A one-dimensional complex A₂BC with contact forces

The real line holds two bosons A of mass 2 and charge −1, one particle B of mass 1 and charge −1 and one particle C of mass 5 and charge 2. H = Σpᵢ²/2mᵢ + Σgᵢⱼδ(xᵢ − xⱼ) over six pairs (ħ = 1), with the charges' products g(AA) = 1, g(AB) = 1, g(AC) = −2 and g(BC) = −2. Is A₂BC stable, and where is the bottom E of its spectrum?

Decimal bounds are rounded outwards (lower ones down, upper ones up). Percentages come from the printed bounds.

A pair of reduced mass μ has the cusp exp(−κ|x|), with κ = −μg: κ(AA) = −1 × 1 = −1, κ(AB) = −1 × 2/3 = −2/3, κ(AC) = 2 × 10/7 = 20/7 and κ(BC) = 2 × 5/6 = 5/3. So AC is bound at −½ × 20/7 × 2 = −20/7 and BC is bound at −½ × 5/3 × 2 = −5/3.

Hall–Post: the internal kinetic energy is the sum of the pairs' relative ones with weights (mᵢ + mⱼ)/10, and each weight divides that pair's energy. Dropping the AA and AB repulsion leaves E ≥ −2 × (20/7)/(7/10) − (5/3)/(3/5) = −4825/441 ≥ −10.9411.

Barta: E is at least the least Hψ/ψ of any positive ψ. The product ψ of the six cusps cancels every δ, and decays in each gap at the rate a = Σκ of the pairs spanning it. With vᵢ = −∂ᵢ ln ψ/mᵢ, the six orderings up to reflection have
ordering | a | v | Hψ/ψ = −Σ½mv² | probability, rounded to sum to 1
AABC | 25/21, 92/21, 155/21 | −25/42, −67/42, −3, 31/21 | −625/1764 − 4489/1764 − 9/2 − 4805/882 = −1259/98 | 0.0136
AACB | 25/21, 92/21, 1/3 | −25/42, −67/42, 17/21, 1/3 | −625/1764 − 4489/1764 − 1445/882 − 1/18 = −4051/882 | 0.3008
ABAC | 25/21, 20/7, 155/21 | −25/42, −5/3, −95/42, 31/21 | −625/1764 − 25/18 − 9025/1764 − 4805/882 = −10855/882 | 0.0208
ABCA | 25/21, 20/7, 25/21 | −25/42, −5/3, 1/3, 25/42 | −625/1764 − 25/18 − 5/18 − 625/1764 = −2095/882 | 0.1292
ACAB | 25/21, 20/7, 1/3 | −25/42, −1/3, 53/42, 1/3 | −625/1764 − 5/18 − 2809/1764 − 1/18 = −2011/882 | 0.4612
BAAC | 1/3, 20/7, 155/21 | −1/3, −53/42, −95/42, 31/21 | −1/18 − 2809/1764 − 9025/1764 − 4805/882 = −10771/882 | 0.0744
The least value, in AABC, proves E ≥ −1259/98 ≥ −12.8470. The probabilities go as 1/Πa, and averaging with their unrounded values gives E ≤ −4.0793.

The v need not be a gradient. Squaring ∂ᵢ + mᵢvᵢ proves E ≥ −max Σ½mv² whenever the separation speeds of two neighbours, before and after their exchange, add up to at least −2g: −2 for AA, −2 for AB, 4 for AC and 4 for BC. The optimum rounds to this, with v reversed and negated in mirror images.
ordering | v | Σ½mv²
AABC | 0, −0.73, −2.49, 0.79 | 5.1932
AACB | −0.66, −1.66, 0.65, 1.37 | 5.1859
ABAC | 0, −1.31, −1.55, 0.88 | 5.19655
ABCA | −0.8, −1.94, 0.06, 1.63 | 5.1877
ACAB | −1.57, −0.13, 1.56, 0.7 | 5.18575
BAAC | 0, −0.64, −1.64, 0.92 | 5.2152
In ACAB, for instance, AC has 1.44 + 2.56 = 4 with CAAB, CA has 1.69 + 2.31 = 4 with AACB and AB has −0.86 − 1.14 = −2 with ACBA. Hence E ≥ −5.2152.

For an upper bound, let the rate in a gap depend freely on the two groups that it separates: a = 2 for A–ABC, 0.65 for B–A₂C, 6.2 for C–A₂B, 4.7 for A₂–BC and 3.3 for AB–AC.
ordering | probability | v | Σ½mv² | contacts Σga
AABC | 0.0291 | −1, −1.35, −1.5, 1.24 | 7.792 | 2 + 4.7 − 12.4 = −5.7
AACB | 0.2777 | −1, −1.35, 0.81, 0.65 | 4.674 | 2 − 9.4 − 1.3 = −8.7
ABAC | 0.0415 | −1, −1.3, −1.45, 1.24 | 7.792 | 2 + 3.3 − 12.4 = −7.1
ABCA | 0.1286 | −1, −1.3, 0.26, 1 | 3.014 | 2 − 6.6 − 4 = −8.6
ACAB | 0.3955 | −1, −0.26, 1.325, 0.65 | 3.136 | −4 − 6.6 + 0.65 = −9.95
BAAC | 0.1276 | −0.65, −1.325, −1.45, 1.24 | 7.913 | 0.65 + 3.3 − 12.4 = −8.45
The unrounded entries give E ≤ −4.5103, and sums of 3, 8 and 24 such functions, with identical particles told apart and then symmetrized, give −4.5736, −4.6517 and −4.7078 (1.5 s).

Against E ≤ −4.7078, relative gaps are 132% for Hall–Post, 173% for Barta and 10% for the unrounded v, whose bound is −5.1933 (20 ms). Dropping the AA repulsion lowers that to −6.142. Dropping the AB repulsion lowers that to −6.472.

The same bound on the fragments gives thresholds of at least −4.7580 for B + A₂C, at least −3.7588 for A + ABC, −20/7 for AB + AC, −5/3 for A₂ + BC and 0 for C + A₂B. The upper bound is not below the value for B + A₂C, so stability is left open.